Bazley's bounds for two particles in a three-dimensional trap, with van der Waals repulsion

Two particles in ℝ³ have H = ½(p₁² + p₂² + r₁² + r₂²) + V in oscillator units, with V = 300/r⁶ at distance r. E is the second level with relative angular momentum 2 (as for bosons) and an unexcited centre of mass.

Bounds are rounded outwards (lower ones down, upper ones up). Gaps and other percentages come from the printed numbers.

Write the state as f(r) times the free r² exp(−r²/4). On f, H = 5 + K + V, and means ⟨…⟩ have the weight r⁶ exp(−r²/2). Here Krᵏ = k rᵏ − k(k + 5) rᵏ⁻², so Kr² = −14 + 2r². ⟨Krᵏ⟩ = 0 gives ⟨r⁻⁶⟩ = 1/15, ⟨r⁻⁴⟩ = 1/15, ⟨r⁻²⟩ = 1/5, ⟨r²⟩ = 7, ⟨r⁴⟩ = 63, ⟨r⁶⟩ = 693, ⟨r⁸⟩ = 9009 and ⟨r¹⁰⟩ = 135135.

K has eigenfunctions f₀ = 1 and f₁ = 1 − (1/7)r², at 0 and 2, and ⟨f₁²⟩ = ⟨1 − (2/7)r² + (1/49)r⁴⟩ = 1 − 2 + 9/7 = 2/7. If P projects on the first n, Schwarz's inequality gives Bazley's V ≥ P(PV⁻¹P)⁻¹P. K plus this smaller operator is an n × n matrix with all other levels untouched, so its levels are lower bounds. V⁻¹ = r⁶/300 needs
⟨f₀|r⁶|f₀⟩ = ⟨r⁶⟩ = 693
⟨f₀|r⁶|f₁⟩ = ⟨r⁶ − (1/7)r⁸⟩ = 693 − 1287 = −594
⟨f₁|r⁶|f₁⟩ = ⟨r⁶ − (2/7)r⁸ + (1/49)r¹⁰⟩ = 693 − 2574 + 19305/7 = 6138/7.
Normalized, V⁻¹ ≈ [[2.310, −3.704], [−3.704, 10.23]], which is inverted before rounding.
For n = 2, inverting and adding K gives [[1.032, 0.374], [0.374, 2.233]], with second eigenvalue 1.6325 + √(0.6005² + 0.374²) ≈ 2.340 < 4, so E − 5 ≥ 2.339.

From above, ⟨1/r⁶ − (1/7)/r⁴⟩ = 1/15 − 1/105 = 2/35 and ⟨1/r⁶ − (2/7)/r⁴ + (1/49)/r²⟩ = 1/15 − 2/105 + 1/245 = 38/735 give the Ritz matrix [[20.000, 32.071], [32.071, 56.286]], with second eigenvalue 38.143 + √(18.143² + 32.071²) ≈ 74.990. Here are the bounds on E − 5, with gaps relative to V's shift of this level, about 1.54.
n | lower | upper | gap
2 | 2.339 | 74.991 | 4718%
3 | 3.193 | 4.164 | 63%
4 | 3.474 | 3.776 | 20%
8 | 3.505 | 3.546 | 2.7%
16 | 3.5365 | 3.5388 | 0.15%
32 | 3.53726 | 3.53741 | 0.0097%
The last step divides the gap by 0.15/0.0097 ≈ 15, and 45% of the rest is the lower bound's, measured from the middle of the final enclosure. Inner projections and Rayleigh–Ritz on 24 powers of r, odd ones included (0.24 s), give 3.5373248 ≤ E − 5 ≤ 3.5373288. Altogether 8.5373248 ≤ E ≤ 8.5373288.